Free energy of a four-state model with exclusions on the square lattice

Each site of the infinite square lattice is in one of the states a, b, c, d. Nearest neighbours may not form the pairs bc, bd or cd, in either order. The states have activities (1, 2, 3, 1). Bound κ = lim Z^(1/N), where Z sums these weights on a rectangle of N sites with free boundaries. The free energy per site is −kT ln κ.

Bounds are rounded outwards (lower ones down, upper ones up), and the gaps between them come from the printed numbers.

Let λₙ and μₙ be the growth factors of Z per row on an open strip and on a cylinder, with rows of n sites. Building Z column by column instead uses a matrix S that is symmetric, because the weights are mirror symmetric. Rayleigh's principle for S, with half of a strip as trial vector, gives κ^(n−m) ≥ λₙ/λₘ for odd m < n, and tr Sⁿ gives κⁿ ≤ μₙ for even n (Calkin–Wilf).

Each growth factor is the top eigenvalue of a transfer matrix T. Rows equivalent under spatial symmetry form one class. Entry (i, j) sums the weights of all rows of class j that can follow one of class i. Rows that are forbidden, or that nothing can follow, are left out.

Strip of 1, on a, b, c, d: T = [1 2 3 1; 1 2 0 0; 1 0 3 0; 1 0 0 1] has the characteristic factor x⁴ − 7x³ + 11x² + 5x − 12, so λ₁ ≈ 4.3571.
Strip of 2, on aa, ab, ac, ad, bb, cc, dd: T = [1 4 6 2 4 9 1; 1 4 3 1 4 0 0; 1 2 6 1 0 9 0; 1 2 3 2 0 0 1; 1 4 0 0 4 0 0; 1 0 6 0 0 9 0; 1 0 0 2 0 0 1] maps (10, 4, 9, 3, 2, 8, 1) to (167, 64, 147, 52, 34, 136, 17), so 64/4 ≤ λ₂ ≤ 52/3. Numerically, λ₂ ≈ 16.682. Closing it changes nothing, so μ₂ = λ₂.
Cylinder of 3, on aaa, aab, aac, aad, abb, acc, add, bbb, ccc, ddd: T = [1 6 9 3 12 27 3 8 27 1; 1 6 6 2 12 9 1 8 0 0; 1 4 9 2 4 27 1 0 27 0; 1 4 6 3 4 9 3 0 0 1; 1 6 3 1 12 0 0 8 0 0; 1 2 9 1 0 27 0 0 27 0; 1 2 3 3 0 0 3 0 0 1; 1 6 0 0 12 0 0 8 0 0; 1 0 9 0 0 27 0 0 27 0; 1 0 0 3 0 0 3 0 0 1] maps (185, 56, 177, 51, 23, 173, 16, 14, 171, 6) to (11997, 3646, 11500, 3327, 1491, 11229, 1035, 909, 11066, 392), so 1035/16 ≤ μ₃ ≤ 392/6. Numerically, μ₃ ≈ 64.840.

Each eigenvalue lies between a Rayleigh quotient and the largest ratio (Tv)ᵢ/vᵢ of a positive vector (Collatz–Wielandt), and what follows uses those enclosures unrounded, or the exact values. The table takes the best m, and gives the least gap so far in ln κ over the estimated entropy, Δ ≈ 0.58 per site. The time at n = 5 includes finding μ₅.
n | m | κ ≥ | κ ≤ | gap/Δ | time
2 | 1 | 3.8286 | 4.0844 | 11% | <0.01 s
3 | 1 | 3.9051 | – | 7.7% | <0.01 s
4 | 3 | 4.0072 | 4.0149 | 0.33% | <0.01 s
5 | 3 | 4.0099 | – | 0.21% | 0.01 s
6 | 5 | 4.01384 | 4.01417 | 0.014% | 0.04 s
7 | 5 | 4.01396 | – | 0.0090% | 0.04 s
8 | 7 | 4.0141351 | 4.0141495 | 0.00062% | 1 s
9 | 7 | 4.0141405 | – | 0.00039% | 1 s

The trial vector may also weight the states a, b, c, d along each side of the strip: (3, 1, 3, 1) lifts √(λ₃/λ₁) from 3.90512 to 4.01387, and (3, 1, 3, 1) lifts √(λ₅/λ₃) from 4.0099840 to 4.0141459.

Altogether 4.0141459 ≤ κ ≤ 4.0141495, so 1.38982459 ≤ ln κ ≤ 1.38982550. With all weights raised to the powers 1 ∓ 0.005, μ₈ gives κ ≤ 3.9979479 and κ ≤ 4.0304454. As ln κ is convex in that power, chords to κ ≥ 4.0141459 bound its slope, the mean log weight per site: 0.8086 ≤ ⟨ln w⟩ ≤ 0.8105. So the entropy has 0.5793 ≤ ln κ − ⟨ln w⟩ ≤ 0.5813.